Four particles on a line with contact forces, of masses 3, 1, 9 and 1

In the 1D continuum (ħ = 1), four particles with masses 3, 1, 9 and 1 have
H = p₁²/6 + p₂²/2 + p₃²/18 + p₄²/2 − 3δ(x₁₂) − 2δ(x₁₃) − 3δ(x₁₄) + δ(x₂₃) − δ(x₂₄).
E is the bottom of the spectrum at zero total momentum, with no exchange symmetry imposed. Here xᵢⱼ = xᵢ − xⱼ.

Final and intermediate bounds are rounded outwards (lower ones down, upper ones up). Percentage gaps come from the printed bounds.

1. Pairs. If the momentum k is conjugate to a separation x, the lowest level of ak² − gδ(x) is −g²/(4a). A sum of such terms is at least the sum of their minima, and repulsions can be dropped. If each particle splits its kinetic energy equally among its attractive pairs, they get a = 11/36, 1/9, 11/36, 1/2, and E ≥ −(2·9/(11/36) + 4/(1/9) + 1/(1/2))/4 = −533/22 ≥ −24.23.

2. Local energy. The kinks of ψ = exp(−0.05(45|x₁₂| + 90|x₁₃| + 45|x₁₄| − 18|x₂₃| + 10|x₂₄|)) cancel every δ. With the particles in a given order, ψ decays along each gap at a rate that sums the coefficients across it. Let Q = Σ (change of rate at a particle)²/(its mass). With rates in units of 0.05, Hψ/ψ = −(1/800)Q. Up to symmetry the orders are
1234: rates 180, 127, 55; Q = 180²/3 + 53² + 72²/9 + 55² = 17210
1243: rates 180, 127, 72; Q = 180²/3 + 53² + 55² + 72²/9 = 17210
1324: rates 180, 72, 55; Q = 180²/3 + 108²/9 + 17² + 55² = 15410
1342: rates 180, 72, 37; Q = 180²/3 + 108²/9 + 35² + 37² = 14690
1423: rates 180, 145, 72; Q = 180²/3 + 35² + 73² + 72²/9 = 17930
1432: rates 180, 145, 37; Q = 180²/3 + 35² + 108²/9 + 37² = 14690
2134: rates 37, 127, 55; Q = 37² + 90²/3 + 72²/9 + 55² = 7670
2143: rates 37, 127, 72; Q = 37² + 90²/3 + 55² + 72²/9 = 7670
2314: rates 37, 145, 55; Q = 37² + 108²/9 + 90²/3 + 55² = 8390
2413: rates 37, 72, 72; Q = 37² + 35² + 72²/9 = 3170
3124: rates 72, 72, 55; Q = 72²/9 + 17² + 55² = 3890
3214: rates 72, 145, 55; Q = 72²/9 + 73² + 90²/3 + 55² = 11630
By Barta's inequality the worst order, 1423, gives E ≥ −(1/800)·17930 ≥ −22.42.

3. The same ψ as a trial state. An order's weight is its relative multiplicity (1 unless marked) over the product of its rates:
Σ weights = 1/1257300 + 1/1645920 + 1/712800 + 1/479520 + 1/1879200 + 1/965700 + 1/258445 + 1/338328 + 1/295075 + 1/191808 + 1/285120 + 1/574200 ≤ 0.000027136,
Σ weights·Q = 17210/1257300 + 17210/1645920 + 15410/712800 + 14690/479520 + 17930/1879200 + 14690/965700 + 7670/258445 + 7670/338328 + 8390/295075 + 3170/191808 + 3890/285120 + 11630/574200 ≥ 0.23235,
so E ≤ −(1/800)·0.23235/0.000027136 ≤ −10.70.

Result: −22.42 ≤ E ≤ −10.70. Relative to the trial state's total binding, 10.70, the gaps are 126% (equal shares) and 110% (local energy). Orders equivalent to 1423 hold 2.0% of ψ², and those equivalent to 2413, with the largest weight, hold 19.2%.

The same argument bounds each pair of fragments. Their largest Q (0 for one without attraction) add up to one of these values, each shown for one split:
234 and 1: 18²/9 + 28² + 10² = 920
134 and 2: 135²/3 + 90²/9 + 45² = 9000
124 and 3: 90²/3 + 35² + 55² = 6950
123 and 4: 135²/3 + 63² + 72²/9 = 10620
34 and 12: 45²/3 + 45² = 2700
24 and 13: 10² + 10² + 90²/3 + 90²/9 = 3800
So the break-up threshold is at least −(1/800)·10620 ≥ −13.28, which is too low for −10.70 to prove binding.

Second case. Four particles with masses 3, 9, 1 and 1 have
H = p₁²/6 + p₂²/18 + p₃²/2 + p₄²/2 − 6δ(x₁₂) − 2δ(x₁₃) − δ(x₁₄) − 2δ(x₂₃) − 6δ(x₂₄) − 6δ(x₃₄).

1. Pairs. If each particle splits its kinetic energy equally among its pairs, they get a = 2/27, 2/9, 2/9, 5/27, 5/27, 1/3, and E ≥ −(36/(2/27) + 4/(2/9) + 1/(2/9) + 4/(5/27) + 36/(5/27) + 36/(1/3))/4 = −1665/8 ≥ −208.2.

2. Local energy. The kinks of ψ = exp(−0.15(90|x₁₂| + 10|x₁₃| + 5|x₁₄| + 12|x₂₃| + 36|x₂₄| + 20|x₃₄|)) cancel every δ. With rates in units of 0.15, Hψ/ψ = −(9/800)Q. Up to symmetry the orders are
1234: rates 105, 63, 61; Q = 105²/3 + 42²/9 + 2² + 61² = 7596
1243: rates 105, 63, 42; Q = 105²/3 + 42²/9 + 21² + 42² = 6076
1324: rates 105, 127, 61; Q = 105²/3 + 22² + 66²/9 + 61² = 8364
1342: rates 105, 127, 138; Q = 105²/3 + 22² + 11² + 138²/9 = 6396
1423: rates 105, 156, 42; Q = 105²/3 + 51² + 114²/9 + 42² = 9484
1432: rates 105, 156, 138; Q = 105²/3 + 51² + 18² + 138²/9 = 8716
2134: rates 138, 63, 61; Q = 138²/9 + 75²/3 + 2² + 61² = 7716
2143: rates 138, 63, 42; Q = 138²/9 + 75²/3 + 21² + 42² = 6196
2314: rates 138, 156, 61; Q = 138²/9 + 18² + 95²/3 + 61² = 27508/3
2413: rates 138, 127, 42; Q = 138²/9 + 11² + 85²/3 + 42² = 19228/3
3124: rates 42, 127, 61; Q = 42² + 85²/3 + 66²/9 + 61² = 25132/3
3214: rates 42, 156, 61; Q = 42² + 114²/9 + 95²/3 + 61² = 29812/3
By Barta's inequality the worst order, 3214, gives E ≥ −(9/800)·(29812/3) ≥ −111.8.

3. The same ψ as a trial state.
Σ weights = 1/403515 + 1/277830 + 1/813435 + 1/1840230 + 1/687960 + 1/2260440 + 1/530334 + 1/365148 + 1/1313208 + 1/736092 + 1/325374 + 1/399672 ≤ 0.000022066,
Σ weights·Q = 7596/403515 + 6076/277830 + 8364/813435 + 6396/1840230 + 9484/687960 + 8716/2260440 + 7716/530334 + 6196/365148 + (27508/3)/1313208 + (19228/3)/736092 + (25132/3)/325374 + (29812/3)/399672 ≥ 0.16991,
so E ≤ −(9/800)·0.16991/0.000022066 ≤ −86.6.

Result: −111.8 ≤ E ≤ −86.6. Relative to the trial state's total binding, 86.6, the gaps are 140% (equal shares) and 29.1% (local energy). Orders equivalent to 3214 hold 11.3% of ψ², and those equivalent to 1243, with the largest weight, hold 16.3%.

The same argument bounds each pair of fragments. Their largest Q add up to one of these values, each shown for one split:
234 and 1: 32² + 24²/9 + 56² = 4224
134 and 2: 30² + 5²/3 + 25² = 4600/3
124 and 3: 126²/9 + 85²/3 + 41² = 17560/3
123 and 4: 100²/3 + 78²/9 + 22² = 13480/3
34 and 12: 20² + 20² + 90²/3 + 90²/9 = 4400
24 and 13: 36²/9 + 36² + 10²/3 + 10² = 4720/3
23 and 14: 12²/9 + 12² + 5²/3 + 5² = 580/3
So the break-up threshold is at least −(9/800)·(17560/3) ≥ −65.9, and the cluster is bound by at least 20.7.

Third case. Four particles with masses 3, 1, 1 and 9 have
H = p₁²/6 + p₂²/2 + p₃²/2 + p₄²/18 − δ(x₁₂) − 3δ(x₁₃) − 2δ(x₁₄) − 2δ(x₃₄).

1. Pairs. If each particle splits its kinetic energy equally among its attractive pairs, they get a = 5/9, 11/36, 1/12, 5/18, and E ≥ −(1/(5/9) + 9/(11/36) + 4/(1/12) + 4/(5/18))/4 = −5151/220 ≥ −23.42.

2. Local energy. The kinks of ψ = exp(−0.15(5|x₁₂| + 15|x₁₃| + 30|x₁₄| + 12|x₃₄|)) cancel every δ. With rates in units of 0.15, Hψ/ψ = −(9/800)Q. Up to symmetry the orders are
1234: rates 50, 45, 42; Q = 50²/3 + 5² + 3² + 42²/9 = 3190/3
1243: rates 50, 45, 27; Q = 50²/3 + 5² + 18²/9 + 27² = 4870/3
1324: rates 50, 47, 42; Q = 50²/3 + 3² + 5² + 42²/9 = 3190/3
1342: rates 50, 47, 5; Q = 50²/3 + 3² + 42²/9 + 5² = 3190/3
1423: rates 50, 32, 27; Q = 50²/3 + 18²/9 + 5² + 27² = 4870/3
1432: rates 50, 32, 5; Q = 50²/3 + 18²/9 + 27² + 5² = 4870/3
2134: rates 5, 45, 42; Q = 5² + 40²/3 + 3² + 42²/9 = 2290/3
2143: rates 5, 45, 27; Q = 5² + 40²/3 + 18²/9 + 27² = 3970/3
2314: rates 5, 32, 42; Q = 5² + 27² + 10²/3 + 42²/9 = 2950/3
2413: rates 5, 47, 27; Q = 5² + 42²/9 + 20²/3 + 27² = 3250/3
3124: rates 27, 47, 42; Q = 27² + 20²/3 + 5² + 42²/9 = 3250/3
3214: rates 27, 32, 42; Q = 27² + 5² + 10²/3 + 42²/9 = 2950/3
By Barta's inequality a worst order, 1243, gives E ≥ −(9/800)·(4870/3) ≥ −18.27.

3. The same ψ as a trial state.
Σ weights = 1/94500 + 1/60750 + 1/98700 + 1/11750 + 1/43200 + 1/8000 + 1/9450 + 1/6075 + 1/6720 + 1/6345 + 1/53298 + 1/36288 = 38/42525 ≤ 0.00089360,
Σ weights·Q = (3190/3)/94500 + (4870/3)/60750 + (3190/3)/98700 + (3190/3)/11750 + (4870/3)/43200 + (4870/3)/8000 + (2290/3)/9450 + (3970/3)/6075 + (2950/3)/6720 + (3250/3)/6345 + (3250/3)/53298 + (2950/3)/36288 ≥ 1.0428,
so E ≤ −(9/800)·1.0428/0.00089360 ≤ −13.12.

Result: −18.27 ≤ E ≤ −13.12. Relative to the trial state's total binding, 13.12, the gaps are 78.5% (equal shares) and 39.3% (local energy). Orders equivalent to 1243 hold 1.8% of ψ², and those equivalent to 2143, with the largest weight, hold 18.4%.

The same argument bounds each pair of fragments. Their largest Q add up to one of these values, each shown for one split:
234 and 1: 12² + 12²/9 = 160
134 and 2: 45²/3 + 18²/9 + 27² = 1440
124 and 3: 35²/3 + 5² + 30²/9 = 1600/3
123 and 4: 20²/3 + 5² + 15² = 1150/3
34 and 12: 12² + 12²/9 + 5²/3 + 5² = 580/3
24 and 13: 15²/3 + 15² = 300
23 and 14: 30²/3 + 30²/9 = 400
So the break-up threshold is at least −(9/800)·1440 = −16.2, which is too low for −13.12 to prove binding.